A moment bootstrap for the ionic t–V model on the comb at n = 1/2

Spinless fermions move on an infinite one-dimensional lattice with sites A, B, C and D in each cell. Each cell's bonds, with the far end's cell offset in brackets, are of three types:
  α (backbone): A–C, C–A(1), with t = 1, V = 6
  β (teeth): A–B, with t = 0.5, V = 3
  γ (teeth): C–D, with t = 0.5, V = 3
Coordination numbers are 3 for A and C, and 1 for B and D.

  H = Σ_bonds [−t T_ij + V q_i q_j] + Σ_sites ε q_i,

with T_ij = c†_i c_j + h.c. and q_i = n_i − ½. Here ε = −1 on A and D; ε = 1 on B and C. There are n = 1/2 fermions per site, or 2 per cell, and e is the ground-state energy per site. Which families of operators raise the lower bound on e most?

Bounds on e are rounded outwards (lower ones down, upper ones up). Gaps and percentages come from the rounded bounds.

For any operators O_a, the matrix ⟨O_a† O_b⟩ is positive semidefinite. The expectation values (moments) of a ground state averaged over the symmetries of H, particle–hole included, obey this. So the least energy of all symmetric moments that do, and that have the given density, is a lower bound, which a sum of squares certifies. Sites are named by position, so B1 is site B of cell 1. The equations of motion
  [c(A1), H] = −[c(C0) + c(A1) + c(C1)] − 0.5 c(B1) + 6 [q(C0) + q(C1)] c(A1) + 3 q(B1) c(A1),
  [c(B0), H] = −0.5 c(A0) + c(B0) + 3 q(A0) c(B0),
  [c(C0), H] = −[c(A0) + c(A1)] + c(C0) − 0.5 c(D0) + 6 [q(A0) + q(A1)] c(C0) + 3 q(D0) c(C0)
suggest which O to try.

Positive density matrices on single bonds, kept throughout, give e ≥ −2.026388. At that optimum the amplitudes g = ⟨c†_i c_j⟩ around site A have Σg² = 3 × 0.416² ≈ 0.519, above Pauli's limit ⟨n⟩(1 − ⟨n⟩) = 0.777 × 0.223 ≈ 0.173. Operators are taken from windows: those of radius 0 to 8, counted in bonds, around the sites A0 C0 A1 C1 A2 C2 hold 6, 14, 18, 22, …, 38 and 42 sites. Taking as O every c_i and c†_i in the largest window gives −1.782997. With windows of radius 0, 1, 2, 3, 5 and 8 this bound is −1.899282, −1.783020, −1.782999, −1.782997, −1.782997 and −1.782997.

Upper bounds come from trial states. Uncorrelated sites, filled at random so as to minimize just the on-site terms, have energy −1.625. A Hartree–Fock state with about equal densities on equivalent sites gives e ≤ −1.684786. A matrix-product state of bond dimension 14 gives e ≤ −1.684956. A gap is the distance from a lower bound to −1.684956, relative to the energy −1.625 + 1.684956 = 0.059956 gained over the uncorrelated sites.

Each round now tries every remaining family and keeps the best. One-site operators fill the window of radius 7, and the others that of radius 6, which has 33 bonds. Here a pair i, j is a bond; a triple i, j, k is any three connected sites; l is two bonds from i. Adjoints are included. The 6-site ρ is the density matrix of the sites A0 C0 D0 A1 B1 C1. A ground state also has ⟨[H, O]⟩ = 0, which is tried for number-conserving O of low degree whose equation needs no new moments. Each entry is the rise of the rounded lower bound, in percent of the distance 0.098041 from −1.782997 to the upper bound, and 0 stands for anything under 0.05.
family | new moments at first | round 1 | round 2
{n_i, c†_i c_j} | 212 | 98.6 | 0.2
c_i c_j | 47 | 5.4 | 0
q_i c_j | 295 | 99.7 | 0.1
q_i q_j | 47 | 0 | 0
c†_i c_j c_k | 969 | 0 | 0.2
c_i c_j c_k | 107 | 0 | 0
c†_i c_l | 181 | 0 | 0
c_i c_l | 94 | 0 | 0
q_i c_l | 522 | 0 | 0.1
6-site ρ | 241 | 99.8 | kept
⟨[H, O]⟩ = 0 | 0 | no equations | 0
Most of what q_i c_j offered in round 1 is also supplied by 6-site ρ. Most of what {n_i, c†_i c_j} offered in round 1 is also supplied by 6-site ρ.

In the ladder each row adds to those above it. The last columns are some uncertified means at one optimum. Sums and limits use their unrounded values.
added | moments | largest matrix | seconds for this solve alone | lower bound | gap | q_i on B | q_i on D | T_ij on α | T_ij on β | T_ij on γ | Σg² | Pauli's limit
bonds only | 6 | 2 | <0.1 | −2.026388 | 569% | −0.277 | 0.277 | 0.832 | 0.832 | 0.832 | 0.519 | 0.173
c_i | 65 | 42 | <0.1 | −1.782997 | 164% | −0.384 | 0.384 | 0.356 | 0.384 | 0.384 | 0.100 | 0.103
6-site ρ | 306 | 42 | 0.2 | −1.685196 | 0.40% | −0.496 | 0.496 | 0.176 | 0.123 | 0.123 | 0.019 | 0.020
{n_i, c†_i c_j} | 498 | 105 | 0.5 | −1.684994 | 0.063% | −0.496 | 0.496 | 0.174 | 0.123 | 0.123 | 0.019 | 0.019

From the bound −1.684994 after round 2, leaving out 6-site ρ costs 0.001322; {n_i, c†_i c_j} costs 0.000202; c_i costs 0.000097.

Result: −1.684994 ≤ e ≤ −1.684956, a gap of 0.063%.